A moment hierarchy for Mn₁₀ as a ring of 10 with third-neighbour bonds

All 10 sites are Mn³⁺ (s = 2). H = Σ J Sᵢ·Sⱼ over 20 bonds (model values, cm⁻¹):
J = 6 on the path 1–2–…–10, 1–4, 1–8, 1–10, 2–5, 2–9, 3–6, 3–10, 4–7, 5–8, 6–9, 7–10
It has 9,765,625 states and 240 site symmetries. Enclose its ground-state energy E₀.

Bounds are rounded outwards (lower ones down, upper ones up). Gaps and percentages come from the printed bounds.

Luttinger–Tisza. The matrix J has det(x − J) = (x + 24)(x + 6)⁴(x − 6)⁴(x − 24). Its lowest eigenvalue is −24, so J + μ ⪰ 0 for μ = 24. Then H + ½Σ μSᵢ² is a sum of squares, and E₀ ≥ −½Σ μ s(s+1) = −½(10×24×6) ≥ −720.00. With s² instead, unentangled states have ⟨H⟩ ≥ −480.00.

Or split H into solvable pieces and their symmetry images, and add up the minima. S(A) sums the spins on the sites A:
  3 S₁·S(2,4,8,10) ≥ −3×2×(8 + 1) = −54 [10 images]
Pairs in several pieces get their full J: 2×3 = 6 on 1–2 (and pairs equivalent by symmetry). So E₀ ≥ −10×54 = −540. Luttinger–Tisza's optimum would make 3 S₁·S(2,4,8,10) ≈ −72, below its minimum.

From above, couple spins of sizes a and b to c (a ⊗ b → c), step by step. In a coupled state Sᵢ acts as gᵢS(A) (projection theorem), with g = 1 at first. Joining A to B adds the energy K times the product S(A)·S(B), where K = Σ J gᵢgⱼ over the bonds between them:
  Align S(1,3,5,9) to 8: g = 1/4.
  Align S(4,6,8,10) to 8: g = 1/4.
  S(1,3,5,9) with S₂, 8 ⊗ 2 → 6: product (42 − 72 − 6)/2 = −18, K = 4×6×(1/4) = 6, energy −108; g scales by (72 − 18)/42 = 9/7 and −2/7.
  S(1,2,3,5,9) with S₇, 6 ⊗ 2 → 8: product (72 − 42 − 6)/2 = 12, K = 0, energy 0; g scales by (42 + 12)/72 = 3/4 and 1/4.
  S(1,2,3,5,7,9) with S(4,6,8,10), 8 ⊗ 8 → 0: product (0 − 72 − 72)/2 = −72, K = 12×6×(27/112)×(1/4) + 4×6×(1/4)×(1/4) = 327/56, energy −2943/7.
So E₀ ≤ −108 − 2943/7 = −3699/7, with S = 0.

Matrix-product states of spin 0 keeping 10, 30, 100 and 300 multiplets (3 s) certify E₀ ≤ −532.71, −534.37, −534.411 and −534.411. From below, minimize ⟨H⟩ over moments that obey ⟨O†O⟩ ≥ 0 for O in a growing span of operators, and two commutator conditions that any ground state meets. Quadratics are Sᵢ·Sⱼ, Sᵢ×Sⱼ and the symmetric traceless tensors SᵢᵃSⱼᵇ (also with i = j). Gaps are relative to the best trial energy, −534.411:
  the identity and the 10 spins, which is Luttinger–Tisza with the best μ (3 moments, <0.1 s): E₀ ≥ −720.00, gap 35%
  + quadratics on the 20 bonds (17 moments, <0.1 s): E₀ ≥ −536.35, gap 0.36%
  + quadratics on 40 pairs within distance 2 (24 moments, <0.1 s): E₀ ≥ −534.73, gap 0.060%
  + quadratics on all 45 pairs (24 moments, 0.1 s): no gain at this precision
  + ⟨[H, Sᵢ·Sⱼ×Sₖ]⟩ = 0 (24 moments, <0.1 s): no gain at this precision
  + ⟨[O†, [H, O]]⟩ ≥ 0 (24 moments, 0.3 s): E₀ ≥ −534.57, gap 0.030%
  + Sᵢ(Sⱼ·Sₖ) and Sᵢ·Sⱼ×Sₖ on connected sites (108 moments, 0.6 s): E₀ ≥ −534.414, gap <0.001%
So −53.4414 ≤ E₀/10 ≤ −53.4411. Entanglement gains at least −480 + 534.411 = 54.411 cm⁻¹, and the enclosure's width, 0.003, is 0.0055% of that.

The quadratics gain 185.27 in reaching −534.73. That bound falls to −549.69 (8% of the gain lost) without Sᵢ·Sⱼ, falls to −649.30 (62% of the gain lost) without Sᵢ×Sⱼ and barely changes without the tensors.

Uncertified mean ⟨Sᵢ·Sⱼ⟩ in the last relaxation (trial state in brackets):
  distance 1: −4.45 (−4.45) on 20 pairs like 1–2
  distance 2: 3.93 (3.94) on 20 pairs like 1–3
  distance 3: −3.93 (−3.93) on 5 pairs like 1–6
The pieces' gap of 1.0% arises as the trial state's unrounded correlations give 3 S₁·S(2,4,8,10) ≈ −53.44 against −54.

With ⟨H⟩ at most the trial energy, quadratics and commutators certify that in any ground state ⟨Sᵢ·Sⱼ⟩, averaged over the 20 pairs like 1–3, is in [3.93, 3.94], out of [−6, 4]. Likewise S(S+1) ≤ 0.1, so the total spin is 0. As no loop is frustrated, Lieb–Mattis agrees.